Enclosing the natural occupation numbers of 2,6-lutidine

2,6-Lutidine, C₇H₉N, has the SMILES Cc1cccc(C)n1, whose order numbers its heavy atoms. Its heavy atoms are held planar, with these (x, y, z) in Å and their images under x → −x and y → −y: C1 (0, −2.43, −1.02), C2 (0, −1.16, −0.20), C3 (0, −1.20, 1.20), C4 (0, 0, 1.90), N8 (0, 0, −0.88), H on C1 (−0.88, −3.04, −0.81), H on C1 (0, −2.18, −2.09). The other hydrogens lie on the outer bisectors, with C–H = 1.09 Å. π means odd in x. Ĥ is the Coulomb Hamiltonian of 8 of its 10 valence π electrons (50 electrons in all are frozen) in 8 orbitals: π₂² π₃² π₄² π₅² of Hartree–Fock (RHF) in 6-31G, and the lowest 4 of the 5 virtual π combinations closest to the STO-3G space. Its rounded integrals define a finite-basis problem, not the continuum one. Energies are in mEh, with totals counted from E(RHF) = −324.643 Eh. The Fock levels are π₂ −567 (42% on H), π₃ −499 (20% on H), π₄ −374, π₅ −328 (27% each on C3 and C5), π₆ 209 (34% on C4), π₇ 218 (26% each on C2 and C6), π₈ 431 (19% on C4) and π₉ 688 (49% on H). Percentages are uncertified weights of orbitals on atoms (all H together) and, below, of vectors in excitations i → a of the RHF determinant (only the largest are listed).

ψ is the lowest of 900 ¹A₁ states (in C₂v), and n₁ ≥ … ≥ n₈ are the eigenvalues of its spin-summed one-electron density matrix. Given sharp floors L under its energy and β under the next level, bound them from the energies E and occupations of trial states φ: configuration interaction truncated by excitation rank. Bounds are rounded outwards. Widths are taken from the printed bounds; other table entries, intermediate steps and diagnostics use unrounded values.

As an exception, sums of occupations come from their rounded bounds. The margin (±) from Weyl's inequality is rounded up.

The second ¹A₁ level (65% π₅ → π₇), rounded down, is β = 304. A verified Cholesky factorization of Ĥ − β plus a rank-one term proves that only ψ lies below it (this step needs the whole matrix, and is not timed below). A converged Temple bound gives L ≈ −61.29945. By Eckart, the angle between φ and ψ has sin²θ ≤ (E − L)/(β − L). Half of any orbital's occupation is a probability, sin²α, and no measurement separates two states by more than their angle, so α moves by at most θ. By min–max this holds for each n_k.

CISD lies 3.3732 above L, so θ ≤ arcsin √(3.3732/365.299) ≈ 0.09625. Its n₅ = 0.0616 has α = 0.1764, so ψ's lies between 2 sin²(0.1764 − θ) and 2 sin²(0.1764 + θ), in [0.012, 0.145]. Its n₄ = 1.9389 has α = 1.3951, so ψ's lies between 2 sin²(1.3951 − θ) and 2 sin²(1.3951 + θ), in [1.855, 1.988]. Weyl's inequality with the trace distance gives only n₅ = 0.0616 ± 0.193, which does not even prove it positive. The last column divides by the uncertified true n₅ = 0.0720.
φ | dimension | ms to find φ | E − L | θ ≤ | true θ (uncertified) | n₄ of φ | of ψ | n₅ of φ | of ψ | width/n₅
RHF | 1 | <0.1 | 61.3 | 0.423 | 0.29 | 2 | [1.664, 2] | 0 | [0, 0.336] | 4.7
CISD | 81 | 0.5 | 3.37 | 0.0963 | 0.052 | 1.9389 | [1.855, 1.988] | 0.0616 | [0.012, 0.145] | 1.8
CISDT | 289 | 4 | 2.46 | 0.0822 | 0.043 | 1.9360 | [1.865, 1.981] | 0.0643 | [0.019, 0.135] | 1.6
CISDTQ | 611 | 20 | 0.0250 | 0.00828 | 0.0030 | 1.9280 | [1.921, 1.935] | 0.0719 | [0.065, 0.079] | 0.19
CISDTQ5 | 819 | 49 | 0.0191 | 0.00724 | 0.0026 | 1.9279 | [1.922, 1.934] | 0.0719 | [0.066, 0.078] | 0.17
CISDTQ56 | 891 | 61 | 3.03×10⁻⁵ | 0.000289 | 8.3×10⁻⁵ | 1.9278 | [1.92763, 1.92807] | 0.0720 | [0.07173, 0.07217] | 0.0061

With CISDTQ56's θ ≤ 0.000289:
occupation | φ's natural orbital | in φ | α | in ψ
n₁ | 97% π₂ | 1.99756 | 1.53583 | [1.997515, 1.997597]
n₂ | 100% π₃ | 1.97941 | 1.46915 | [1.97928, 1.97953]
n₃ | 100% π₄ | 1.92870 | 1.38085 | [1.92849, 1.92892]
n₄ | 97% π₅ | 1.92785 | 1.37970 | [1.92763, 1.92807]
n₅ | 99% π₆ | 0.07195 | 0.19083 | [0.07173, 0.07217]
n₆ | 99% π₇ | 0.06959 | 0.18764 | [0.06938, 0.06981]
n₇ | 99% π₈ | 0.02235 | 0.10590 | [0.02222, 0.02247]
n₈ | 99% π₉ | 0.00259 | 0.03599 | [0.002548, 0.002632]

The weak occupations, from n₅ on, add up to [0.1658, 0.1671], while 8 less the others gives [0.1658, 0.1671]. Between 0.02 and 1.98, a common rule for choosing active orbitals, lie n₂ to n₇, and provably no others. Lowering L by 0.1 would widen n₅ to [0.060, 0.085], by 1 to [0.038, 0.116] and by 10 to [0.001, 0.242].